The 6gδ level of FH⁹⁺ at R = 8 bohr

An electron in ℝ³ has H = −½Δ − 9/r_A − 1/r_B in atomic units, with A and B fixed 8 apart. In ξ = (r_A+r_B)/8 and η = (r_B−r_A)/8, 6gδ has axial angular momentum m = 2, one node in ξ and 2 nodes in η. We enclose the 6gδ eigenvalue E.

Bounds are rounded outwards (lower ones down, upper ones up). Gaps and percentages come from the printed numbers, unless stated otherwise.

At R = 0 the level is the 6g state of charge 10, at −25/18. 4dδ, 5fδ and 6gδ never cross, so at large R they end at −81/32 (n = 4 on A), −81/50 (n = 5 on A) and −9/8 (n = 6 on A), 6gδ with parabolic numbers n₁ = 1, n₂ = 2. The multipole series −9/8 − 1/R − 1/R² + 58/(9R³) estimates −1.2530, without proof.

With E = −(1/32)p², 2r_Ar_B(H−E) splits into
X = −∂(ξ²−1)∂ + 4/(ξ²−1) + p²(ξ²−1) − 80ξ on ξ > 1 and Y = −∂(1−η²)∂ + 4/(1−η²) + p²(1−η²) − 64η on |η| < 1.
Let α be X's second eigenvalue, and β Y's third. Both grow with p, and they cancel at the p of 6gδ. So any p and λ with α ≥ λ ≥ −β prove E ≥ −(1/32)p², and the reverse inequalities prove the reverse.

For a lower bound take p = 6.45 and λ = −37, and put ν = 80/2p = 800/129 and x = 12.9(ξ−1). Expand in Laguerre functions, f = x e^(−x/2) Σ cₖLₖ⁽²⁾(x), whose squared norms go as the binomials C(k+2,2). X is the diagonal 25.8(k+3/2) − ν(ν−1) − 80, plus D†D with D = x d/dx + x/2 − 671/129, minus 25.8/(x+25.8). D†D is a sum of squares that link neighbouring k. The last term is −1 plus more squares, since f²x/(x+25.8) is the minimum of (f−d)² + xd²/25.8 over a second series d with coefficients dₖ. Dropping the squares that reach k ≥ 3 can only lower X + 37. It leaves a diagonal tail ≥ 39.8 and this form, exact in the proof and rounded here:
−37.56c₀² − 35.27c₁² + 84.25c₂² + (4.202c₀ + 3c₁)² + 3(3.202c₁ + 4c₂)² + (c₀ − d₀)² + 3(c₁ − d₁)² + 6(c₂ − d₂)² + 0.1163(d₀ − d₁)² + 0.4651(d₁ − d₂)².
Gaussian elimination, here and below on the exact form, gives the pivots 1.12 (d₀), −19.8 (c₀), 3.57 (d₁), 12.9 (c₁), 6.39 (d₂), 19.9 (c₂). Each negative one counts an eigenvalue under λ, and with one negative pivot, α ≥ −37.

On series Σ (2l+1)uₗPₗ⁽²⁾(η) of associated Legendre functions, Y − 37 has the form Σ C(l+2,4)[(2l+1)(l²+l−101)uₗ² + 64(l+3)(uₗ−uₗ₊₁)² + 41.6025(l+3)(l+4)(uₗ−uₗ₊₂)²/(2l+3)]. Dropping the squares that reach l ≥ 12 leaves a tail ≥ 55 and this symmetric 10×10 band matrix:
l | diagonal | to l+1 | to l+2 | pivot
2 | 23.30 | −320 | −178.3 | 23.3
3 | 95.73 | −1920 | −970.7 | −4300
4 | 1060 | −6720 | −3177 | 4135
5 | 6340 | −17920 | −8064 | −1391
6 | 25200 | −40320 | −17473 | 381141
7 | 77893 | −80640 | −33918 | 103810
8 | 203119 | −147840 | −60696 | 145864
9 | 468214 | −253440 | −101986 | 252297
10 | 819531 | −411840 | – | 374678
11 | 1.024×10⁶ | – | – | 194406
With 2 negative pivots, β ≥ 37 and E ≥ −(1/32)(6.45)² ≥ −1.301.

For an upper bound keep every square, but set the coefficients with k ≥ 3 or l ≥ 12 to zero, which can only raise α and β. At p = 6.3, λ = −38 and ν = 400/63, X + 38 gives
−39.16c₀² − 41.89c₁² + 67.42c₂² + (4.349c₀ + 3c₁)² + 3(3.349c₁ + 4c₂)² + 6(2.349c₂)² + (c₀ − d₀)² + 3(c₁ − d₁)² + 6(c₂ − d₂)² + 0.1190(d₀ − d₁)² + 0.4762(d₁ − d₂)² + 1.190d₂²,
with pivots 1.12 (d₀), −20.1 (c₀), 3.58 (d₁), 9.59 (c₁), 7.59 (d₂), −16.4 (c₂), so α < −38. Y − 38 gives Σ C(l+2,4)[(2l+1)(l²+l−102)uₗ² + 64(l+3)(uₗ−uₗ₊₁)² + 39.69(l+3)(l+4)(uₗ−uₗ₊₂)²/(2l+3)]:
l | diagonal | to l+1 | to l+2 | pivot
2 | 10.1 | −320 | −170.1 | 10.1
3 | 16.1 | −1920 | −926.1 | −10123
4 | 771.0 | −6720 | −3031 | 3184
5 | 5540 | −17920 | −7694 | −5875
6 | 23341 | −40320 | −16670 | 115893
7 | 74073 | −80640 | −32359 | 83399
8 | 195955 | −147840 | −57906 | 112974
9 | 455696 | −253440 | −97297 | 157470
10 | 961810 | −411840 | – | 173990
11 | 1.882×10⁶ | – | – | −426080
With 3 negative pivots, β < 38 and E < −1.240.

Keeping N Laguerre and L Legendre terms, and tuning p, gives these bounds on E. The spreads are the distances between the two bounds on α, and on β, at the true p.
N | L | α spread | β spread | lower | upper | gap/(−E) | time
0 | 0 | – | – | −5.39 | none | – | 5 ms
3 | 4 | 0.7 | 74 | −2.97 | −0.86 | 169% | 8 ms
3 | 6 | 0.7 | 41 | −2.04 | −1.08 | 77% | 9 ms
3 | 8 | 0.7 | 11 | −1.41 | −1.21 | 16% | 8 ms
3 | 10 | 0.7 | 1 | −1.282 | −1.246 | 2.9% | 9 ms
4 | 12 | 0.006 | 0.03 | −1.25229 | −1.25164 | 0.052% | 10 ms
5 | 14 | 2×10⁻⁶ | 0.0004 | −1.2517226 | −1.2517167 | 0.00047% | 10 ms
5 | 16 | 2×10⁻⁶ | 2×10⁻⁶ | −1.251717253 | −1.251717192 | 4.9×10⁻⁶% | 9 ms
The first row, with no squares, solves 10p + 40/p − 1600/p² = 125. With long cuts but one whole group of squares omitted, the bound is −2.30 without 64(1−η) (84% too low), −2.15 without p²(1−η²) (72% too low), −1.44 without D†D (15% too low) and −1.2546 without the differences of the dₖ (0.23% too low). The estimate −1.2530 was 0.10% too low.

Uncertified, the eigenfunctions of X and Y for 6gδ have ⟨ξ⟩ = 1.464, ⟨ξ²⟩ = 2.256, ⟨η⟩ = 0.473 and ⟨η²⟩ = 0.327. So ⟨1/r_A⟩ = (1/4)(1.464 + 0.473)/(2.256 − 0.327) = 0.251, ⟨1/r_B⟩ = (1/4)(1.464 − 0.473)/(2.256 − 0.327) = 0.128. Their unrounded values give ⟨−½Δ⟩ = 1.14 and, by the virial theorem, dE/dR = 0.014.

Changing the number of ξ nodes from 1, cuts that reach a gap of 0.01% before rounding give:
level | ξ, η nodes | p | N | L | E
5gδ | 0, 2 | 7.5 | 3 | 14 | [−1.7684, −1.7682]
6gδ | 1, 2 | 6.3 | 5 | 13 | [−1.2518, −1.2517]
7gδ | 2, 2 | 5.5 | 6 | 13 | [−0.93317, −0.93315]
8gδ | 3, 2 | 4.8 | 7 | 12 | [−0.72251, −0.72247]
9gδ | 4, 2 | 4.3 | 8 | 12 | [−0.57588, −0.57586]
Written as −100/(2(n−δ)²), their midpoints have the quantum defects δ ≈ −0.317, −0.320, −0.320, −0.319 and −0.318.